Pairing of 61 active spin-½ atoms in shells of a 2:1 oblate trap: quasi-spin bounds

Above three frozen levels, the model keeps four levels at ε = 0, 1, 2, 3 (in model units), with room for 6, 9, 12, 16 time-reversed pairs. Of the 61 spin-½ atoms, one in level 3 stays unpaired (seniority 1), and its fixed energy 2 is left out. With p_j pairs in level j, and S₊ = Σ S_j₊ creating a pair in any state,
H = 2 p₂ + 4 p₃ + 6 p₄ − G S₊S₋, G = 0.1.
Bound the lowest energy E in this sector.

Bounds are rounded outwards (lower ones down, upper ones up), and the terms that go into them to the safe side. Gaps come from the printed numbers, unless stated otherwise.

Blocking leaves Ω = 6, 9, 11, 16 places for 30 pairs. The levels are quasi-spins 3, 9/2, 11/2, 8, with S_j₊S_j₋ = p_j(Ω_j − p_j + 1). The Fermi sea p = (6, 9, 11, 4) gives E ≤ 86 − 0.1·(6·1 + 9·1 + 11·1 + 4·13) = 78.2. The total quasi-spin is ≤ 21, so its Casimir gives S₊S₋ ≤ 30·13 = 390 and E ≥ 86 − 0.1·390 = 47. The state φ that attains 390 fills each level to 5/7, and has energy (5/7)·158 − 39 ≤ 73.86.

Schur complement. The state φ draws 30 of 42 places without replacement, so its energy variance is (30·12/41)·[788/42 − (158/42)²] ≤ 40.478. Orthogonal to φ the quasi-spin is ≤ 20, so S₊S₋ ≤ 29·12 and H ≥ 86 − 0.1·348 = 51.2. With φ's energy rounded down, the lower root of (73.857 − E)(51.2 − E) = 40.478 gives E ≥ 49.53.

Pair vibrations (RPA). Close the lowest three levels, with 26 pairs and energy 62. Let b = S_j₋/√Ω_j above and S_j₊/√Ω_j below. Then b†b is at most the number of excitations and [b, b†] ≤ 1, so Bogoliubov's sum of squares for true bosons, if stable, still bounds H from below. Give the bosons the coupling 0.031, and bound the other 0.069 of G by the Casimir. The modes solve
6/z + 9/(z − 2) + 11/(z − 4) + 16/(6 − z) = 1/0.031.
At z = 5.137 the left side is at most 1.168 + 2.869 + 9.675 + 18.540 < 1/0.031, so this chemical potential is stable, and the roots below that are ≤ 0.161, 2.284 and 4.728. Their shifts from the closed levels give the zero-point energy, and the four extra pairs count at the chemical potential, so E ≥ 62 + 4·5.137 − (0.161 − 0) − (2.284 − 2) − (4.728 − 4) − 0.069·390 ≥ 54.46.

Cauchy–Schwarz. Here the hole ordering S₊S₋ = S₋S₊ + 18 does better. With weights w = 0.093, 0.164, 0.283, 0.46 of sum 1, S₋S₊ ≤ Σ S_j₋S_j₊/w_j, so H ≥ Σ f_j(p_j) − 1.8 with convex f_j:
f₁ = −(0.1/0.093)(p + 1)(6 − p), increments −4.30, −2.15, 0, 2.15, 4.30, 6.45
f₂ = 2 p − (0.1/0.164)(p + 1)(9 − p), increments −2.27, −1.05, 0.17, 1.39, …, 7.49
f₃ = 4 p − (0.1/0.283)(p + 1)(11 − p), increments 0.82, 1.53, 2.23, 2.94, …, 7.89
f₄ = 6 p − (0.1/0.46)(p + 1)(16 − p), increments 2.96, 3.39, 3.83, 4.26, …, 9.48
The 30 smallest increments end at 6.43 (next: 6.45) and give p = (5, 8, 8, 9), so E ≥ −6.452 + 10.512 + 22.459 + 38.782 − 1.8 ≥ 63.50.

Barta. No off-diagonal element of H is positive, so E is at least the least local energy Hψ/ψ of any ψ > 0. With the amplitude Π x_j^p_j on each placement of the 30 pairs, Hψ/ψ = Σ 2ε_j p_j − G[30 + (Σ p_j/x_j)(Σ (Ω_j − p_j) x_j)]. For x = 1, 0.771, 0.545, 0.317, the five lowest of the 388 fillings p and the highest are
(6, 8, 0, 16): 112 − 0.1·(30 + 66.85·6.766) ≥ 63.76
(0, 3, 11, 16): 146 − 0.1·(30 + 74.548·10.626) ≥ 63.78
(3, 0, 11, 16): 140 − 0.1·(30 + 73.657·9.939) ≥ 63.79
(6, 9, 11, 4): 86 − 0.1·(30 + 50.475·3.804) ≥ 63.79
(1, 2, 11, 16): 144 − 0.1·(30 + 74.251·10.397) ≥ 63.80
(0, 9, 11, 10): 122 − 0.1·(30 + 63.403·7.902) ≥ 68.89
So E ≥ 63.76.

The projected BCS state (S₁₊ + 0.72 S₂₊ + 0.47 S₃₊ + 0.27 S₄₊)³⁰|blocked⟩/30! has a squared norm of about 5.12×10⁻⁹, the t³⁰ coefficient of (1 + t)⁶ (1 + 0.5184 t)⁹ (1 + 0.2209 t)¹¹ (1 + 0.0729 t)¹⁶. It has ⟨p⟩ ≈ 5.62, 7.95, 8.37, 8.06 and, from unrounded values, Σ 2ε_j⟨p_j⟩ ≤ 97.72994 and ⟨S₊S₋⟩ ≥ 321.78386, so E ≤ 97.72994 − 0.1·321.78386 ≤ 65.5516. Barta's least and greatest local energies Hψ/ψ for a converged ψ > 0 (388 components, 20 ms) give 65.5468 ≤ E ≤ 65.5469, with ⟨p⟩ ≈ 5.62, 7.96, 8.37, 8.04. That upper bound is a gain of 12.6531 on the sea, of which this projected state misses 0.037%.

The column G = 0.1 gives the gap from each lower bound above to 65.5469, as a share of that gain. The other two use their own gains, and retuned, unrounded bounds.
method | G = 0.025 | G = 0.1 | G = 0.4 | time
Casimir | 1611% | 147% | 24% | <1 ms
Schur | 1706% | 127% | 11% | <1 ms
bosons | 140% | 88% | 17% | 80 ms
Cauchy–Schwarz | 2.5% | 16% | 12% | 0.1 s
Barta | 136% | 14% | 0.71% | 40 ms